Testing the correlations of five spins 1/2

Let Cᵢⱼ = 4⟨Sᵢ·Sⱼ⟩, with ħ = 1. Does any state have these values?
  (a) C₁₂ = −1.2, C₁₃ = −1, C₁₄ = −0.8, C₁₅ = −0.5, C₂₃ = −0.8, C₂₄ = −0.7, C₂₅ = −0.5, C₃₄ = −0.2, C₃₅ = −1.1, C₄₅ = −1.7
  (b) C₁₂ = −0.8, C₁₃ = −1.3, C₁₄ = −0.8, C₁₅ = −0.7, C₂₃ = −0.9, C₂₄ = 0.1, C₂₅ = −1.5, C₃₄ = −0.6, C₃₅ = −0.5, C₄₅ = −1.5
  (c) C₁₂ = −0.1, C₁₃ = −2.3, C₁₄ = −0.6, C₁₅ = −0.4, C₂₃ = −0.5, C₂₄ = −0.9, C₂₅ = −1.6, C₃₄ = 0, C₃₅ = −0.2, C₄₅ = −0.5

(a) Each lies in a pair's range, [−3, 1]. The total spin S of a group fixes Σ Sᵢ·Sⱼ over its pairs at [S(S+1) − Σ s(s+1)]/2, and two groups with largest spins a ≥ b have a scalar product of at least −b(a + 1). So sums of C have floors, which the tables test on each group of sites.

For three sites, the sum over all pairs is at least 4·(3/4 − 3·(3/4))/2, at S = 1/2. The sum from each site in turn to the rest, such as C₁₂ + C₁₃, is at least 4·(−1/2)·2.
sites | all pairs ≥ −3 | each site with the rest ≥ −4
1 2 3 | −3 | −2.2, −2, −1.8
1 2 4 | −2.7 | −2, −1.9, −1.5
1 2 5 | −2.2 | −1.7, −1.7, −1
1 3 4 | −2 | −1.8, −1.2, −1
1 3 5 | −2.6 | −1.5, −2.1, −1.6
1 4 5 | −3 | −1.3, −2.5, −2.2
2 3 4 | −1.7 | −1.5, −1, −0.9
2 3 5 | −2.4 | −1.3, −1.9, −1.6
2 4 5 | −2.9 | −1.2, −2.4, −2.2
3 4 5 | −3 | −1.3, −1.9, −2.8

For four sites, the sum over all pairs is at least 4·(0 − 4·(3/4))/2, at S = 0. The sum from each site in turn to the rest, such as C₁₂ + C₁₃ + C₁₄, is at least 4·(−1/2)·(5/2). The three ways of splitting them into two pairs give sums such as C₁₃ + C₁₄ + C₂₃ + C₂₄, of at least 4·(−1)·2.
sites | all pairs ≥ −6 | each site with the rest ≥ −5 | two against two ≥ −8
1 2 3 4 | −4.7 | −3, −2.7, −2, −1.7 | −3.3, −3, −3.1
1 2 3 5 | −5.1 | −2.7, −2.5, −2.9, −2.1 | −2.8, −3.6, −3.8
1 2 4 5 | −5.4 | −2.5, −2.4, −3.2, −2.7 | −2.5, −4.1, −4.2
1 3 4 5 | −5.3 | −2.3, −2.3, −2.7, −3.3 | −2.6, −3.4, −4.6
2 3 4 5 | −5 | −2, −2.1, −2.6, −3.3 | −2.5, −3.2, −4.3

For five sites, the sum over all pairs is at least 4·(3/4 − 5·(3/4))/2, at S = 1/2. The sum from each site in turn to the rest, such as C₁₂ + C₁₃ + C₁₄ + C₁₅, is at least 4·(−1/2)·3.
sites | all pairs ≥ −6 | each site with the rest ≥ −6
1 2 3 4 5 | −8.5 | −3.5, −3.2, −3.1, −3.4, −3.8

So no state has them: C₁₂ + C₁₃ + C₁₄ + C₁₅ + C₂₃ + C₂₄ + C₂₅ + C₃₄ + C₃₅ + C₄₅ = −1.2 − 1 − 0.8 − 0.5 − 0.8 − 0.7 − 0.5 − 0.2 − 1.1 − 1.7 = −8.5 is 42% beyond its floor.

(b) Each lies in a pair's range, [−3, 1].

sites | all pairs ≥ −3 | each site with the rest ≥ −4
1 2 3 | −3 | −2.1, −1.7, −2.2
1 2 4 | −1.5 | −1.6, −0.7, −0.7
1 2 5 | −3 | −1.5, −2.3, −2.2
1 3 4 | −2.7 | −2.1, −1.9, −1.4
1 3 5 | −2.5 | −2, −1.8, −1.2
1 4 5 | −3 | −1.5, −2.3, −2.2
2 3 4 | −1.4 | −0.8, −1.5, −0.5
2 3 5 | −2.9 | −2.4, −1.4, −2
2 4 5 | −2.9 | −1.4, −1.4, −3
3 4 5 | −2.6 | −1.1, −2.1, −2

sites | all pairs ≥ −6 | each site with the rest ≥ −5 | two against two ≥ −8
1 2 3 4 | −4.3 | −2.9, −1.6, −2.8, −1.3 | −2.9, −3.1, −2.6
1 2 3 5 | −5.7 | −2.8, −3.2, −2.7, −2.7 | −4.4, −2.9, −4.1
1 2 4 5 | −5.2 | −2.3, −2.2, −2.2, −3.7 | −2.9, −2.9, −4.6
1 3 4 5 | −5.4 | −2.8, −2.4, −2.9, −2.7 | −2.6, −4.1, −4.1
2 3 4 5 | −4.9 | −2.3, −2, −2, −3.5 | −2.5, −4.5, −2.8

sites | all pairs ≥ −6 | each site with the rest ≥ −6
1 2 3 4 5 | −8.5 | −3.6, −3.1, −3.3, −2.8, −4.2

So no state has them: C₁₂ + C₁₃ + C₁₄ + C₁₅ + C₂₃ + C₂₄ + C₂₅ + C₃₄ + C₃₅ + C₄₅ = −0.8 − 1.3 − 0.8 − 0.7 − 0.9 + 0.1 − 1.5 − 0.6 − 0.5 − 1.5 = −8.5 is 42% beyond its floor.

(c) Each lies in a pair's range, [−3, 1].

sites | all pairs ≥ −3 | each site with the rest ≥ −4
1 2 3 | −2.9 | −2.4, −0.6, −2.8
1 2 4 | −1.6 | −0.7, −1, −1.5
1 2 5 | −2.1 | −0.5, −1.7, −2
1 3 4 | −2.9 | −2.9, −2.3, −0.6
1 3 5 | −2.9 | −2.7, −2.5, −0.6
1 4 5 | −1.5 | −1, −1.1, −0.9
2 3 4 | −1.4 | −1.4, −0.5, −0.9
2 3 5 | −2.3 | −2.1, −0.7, −1.8
2 4 5 | −3 | −2.5, −1.4, −2.1
3 4 5 | −0.7 | −0.2, −0.5, −0.7

sites | all pairs ≥ −6 | each site with the rest ≥ −5 | two against two ≥ −8
1 2 3 4 | −4.4 | −3, −1.5, −2.8, −1.5 | −4.3, −1.2, −3.3
1 2 3 5 | −5.1 | −2.8, −2.2, −3, −2.2 | −4.8, −1.2, −4.2
1 2 4 5 | −4.1 | −1.1, −2.6, −2, −2.5 | −3.5, −1.9, −2.8
1 3 4 5 | −4 | −3.3, −2.5, −1.1, −1.1 | −1.2, −3.2, −3.6
2 3 4 5 | −3.7 | −3, −0.7, −1.4, −2.3 | −2.7, −2.6, −2.1

sites | all pairs ≥ −6 | each site with the rest ≥ −6
1 2 3 4 5 | −7.1 | −3.4, −3.1, −3, −2, −2.7

So no state has them: C₁₂ + C₁₃ + C₁₄ + C₁₅ + C₂₃ + C₂₄ + C₂₅ + C₃₄ + C₃₅ + C₄₅ = −0.1 − 2.3 − 0.6 − 0.4 − 0.5 − 0.9 − 1.6 − 0.2 − 0.5 = −7.1 is 18% beyond its floor.